Necessary and sufficient conditions for the finite-range well (1 − r²)² to bind

In the continuum in three dimensions, H = −∇² − g v(r) (ħ = 1, mass ½), with v(r) = (1 − r²)² for r < 1 and v = 0 beyond. For angular momenta ℓ = 0, 1, 3, 4, 6, 7 and 8, bound the coupling at which the first bound state appears.

Bounds and their coefficients are rounded outwards (lower bounds down, sufficient couplings up). The table of lower bounds and the errors come from the printed numbers.

With t = ln r and λ = ℓ + ½, a sector binds exactly when some w(t), which stands for √r times the radial function, has ∫(w′² + λ²w²) dt < g∫q w² dt, where q = r²v. Hölder's inequality and the sharp Sobolev inequality on the line then require g^p I(p) ≥ C(2λ)^(2p−1), with I(p) = ∫q^p dt and C = p^p Γ(p)²/((p − 1)^(p−1) Γ(2p)) (Glaser–Martin–Grosse–Thirring). p = 1 is Bargmann's condition.

I(1) = ∫₀¹ [r − 2r³ + r⁵] dr = 1/2 − 1/2 + 1/6 = 1/6 ≈ 0.166667, so g ≥ 12λ
I(5/4) ≈ 0.0908072, so g ≥ 17.573λ^(6/5)
I(3/2) ≈ 0.0507937, so g ≥ 18.619λ^(4/3)
I(2) = ∫₀¹ [r³ − 4r⁵ + 6r⁷ − 4r⁹ + r¹¹] dr = 1/4 − 2/3 + 3/4 − 2/5 + 1/12 = 1/60 ≈ 0.0166667, so g ≥ 17.888λ^(3/2)
I(3) = ∫₀¹ [r⁵ − 6r⁷ + 15r⁹ − 20r¹¹ + 15r¹³ − 6r¹⁵ + r¹⁷] dr = 1/6 − 3/4 + 3/2 − 5/3 + 15/14 − 3/8 + 1/18 = 1/504 ≈ 0.00198413, so g ≥ 15.366λ^(5/3)
I(4) = ∫₀¹ [r⁷ − 8r⁹ + 28r¹¹ − 56r¹³ + 70r¹⁵ − 56r¹⁷ + 28r¹⁹ − 8r²¹ + r²³] dr = 1/8 − 4/5 + 7/3 − 4 + 35/8 − 28/9 + 7/5 − 4/11 + 1/24 = 1/3960 ≈ 0.000252525, so g ≥ 13.611λ^(7/4)
I(6) = ∫₀¹ [r¹¹ − 12r¹³ + 66r¹⁵ − 220r¹⁷ + 495r¹⁹ − 792r²¹ + 924r²³ − 792r²⁵ + 495r²⁷ − 220r²⁹ + 66r³¹ − 12r³³ + r³⁵] dr = 1/12 − 6/7 + 33/8 − 110/9 + 99/4 − 36 + 77/2 − 396/13 + 495/28 − 22/3 + 33/16 − 6/17 + 1/36 = 1/222768 ≈ 4.48898×10⁻⁶, so g ≥ 11.616λ^(11/6)
p → ∞ is Hardy's bound. q peaks at r ≈ 0.577, where dq/dr = 2r − 8r³ + 6r⁵ vanishes, and q ≤ 4/27 gives g ≥ 27λ²/4.

The resulting lower bounds on g are:
ℓ | p = 1 | 5/4 | 3/2 | 2 | 3 | 4 | 6 | ∞
0 | 6.00 | 7.64 | 7.38 | 6.32 | 4.83 | 4.04 | 3.25 | 1.68
1 | 18.0 | 28.5 | 31.9 | 32.86 | 30.2 | 27.6 | 24.4 | 15.1
3 | 42.0 | 79.0 | 98.9 | 117.1 | 123.9 | 121.9 | 115 | 82.6
4 | 54.0 | 106 | 138 | 170 | 188.4 | 189.2 | 183.0 | 136
6 | 78.0 | 166 | 225 | 296 | 347 | 360.1 | 359.2 | 285
7 | 90.0 | 197 | 273 | 367 | 441 | 462.6 | 467.0 | 379
8 | 102 | 229 | 322 | 443 | 543 | 575 | 587.4 | 487

As v never rises, the s wave also needs √g ∫√v dr ≥ π/2 (Calogero–Cohn), and ∫√v dr ≈ 0.666667 gives g ≥ 5.55. Martin's s-wave condition is g² ∫v dr ∫r²v dr ≥ 1. Here ∫v dr = 1 − 2/3 + 1/5 = 8/15 ≈ 0.533333 and ∫r²v dr = 1/3 − 2/5 + 1/7 = 8/105 ≈ 0.0761905, so g ≥ 4.96.

Any trial w gives a sufficient coupling, the left side's integral over the right's. Calogero's has a kink at r = R, and the Sobolev optimizers are smooth.
ℓ = 0: √min(r/R, R/r) with R = 0.49 gives 1/0.11585, or 8.64. √sech(ln(r/0.44)) gives (3π/8)/0.148412, or 7.94.
ℓ = 1: min(r/R, R/r)^(3/2) with R = 0.52 gives 3/0.070474, or 42.6. sech(3 ln(r/0.48)/2) gives 4/0.117881, or 33.94.
ℓ = 3: min(r/R, R/r)^(7/2) with R = 0.55 gives 7/0.038160, or 184. sech²(7 ln(r/0.51)/4) gives (56/5)/0.0887313, or 126.23.
ℓ = 4: min(r/R, R/r)^(9/2) with R = 0.56 gives 9/0.030765, or 293. sech²(9 ln(r/0.53)/4) gives (72/5)/0.0746395, or 193.0.
ℓ = 6: min(r/R, R/r)^(13/2) with R = 0.56 gives 13/0.022014, or 591. sech³(13 ln(r/0.54)/6) gives (832/35)/0.0650235, or 365.6.
ℓ = 7: min(r/R, R/r)^(15/2) with R = 0.56 gives 15/0.019231, or 780. sech⁵(3 ln(r/0.53)/2) gives (2560/77)/0.0702968, or 473.0.
ℓ = 8: min(r/R, R/r)^(17/2) with R = 0.56 gives 17/0.017060, or 997. sech⁵(17 ln(r/0.54)/10) gives (8704/231)/0.0636937, or 591.6.

A validated node count gives the true thresholds, and relative errors are measured from the middle of its interval. The table has them for the better upper bound and for the best finite p above. Its last columns share out the latter's loss, unless that is negligible, between the two inequalities, in the true state (uncertified).
ℓ | between | upper bound's error | p | its error | Hölder's share | Sobolev's
0 | 7.795 and 7.796 | 1.9% | 5/4 | 2.0% | 85% | 15%
1 | 33.692 and 33.693 | 0.73% | 2 | 2.5% | 80% | 20%
3 | 125.658 and 125.659 | 0.45% | 3 | 1.4% | 77% | 23%
4 | 191.69 and 191.70 | 0.68% | 4 | 1.3% | 68% | 32%
6 | 364.00 and 364.01 | 0.44% | 4 | 1.1% | 70% | 30%
7 | 470.32 and 470.33 | 0.57% | 6 | 0.71% | 62% | 38%
8 | 590.11 and 590.12 | 0.25% | 6 | 0.46% | 68% | 32%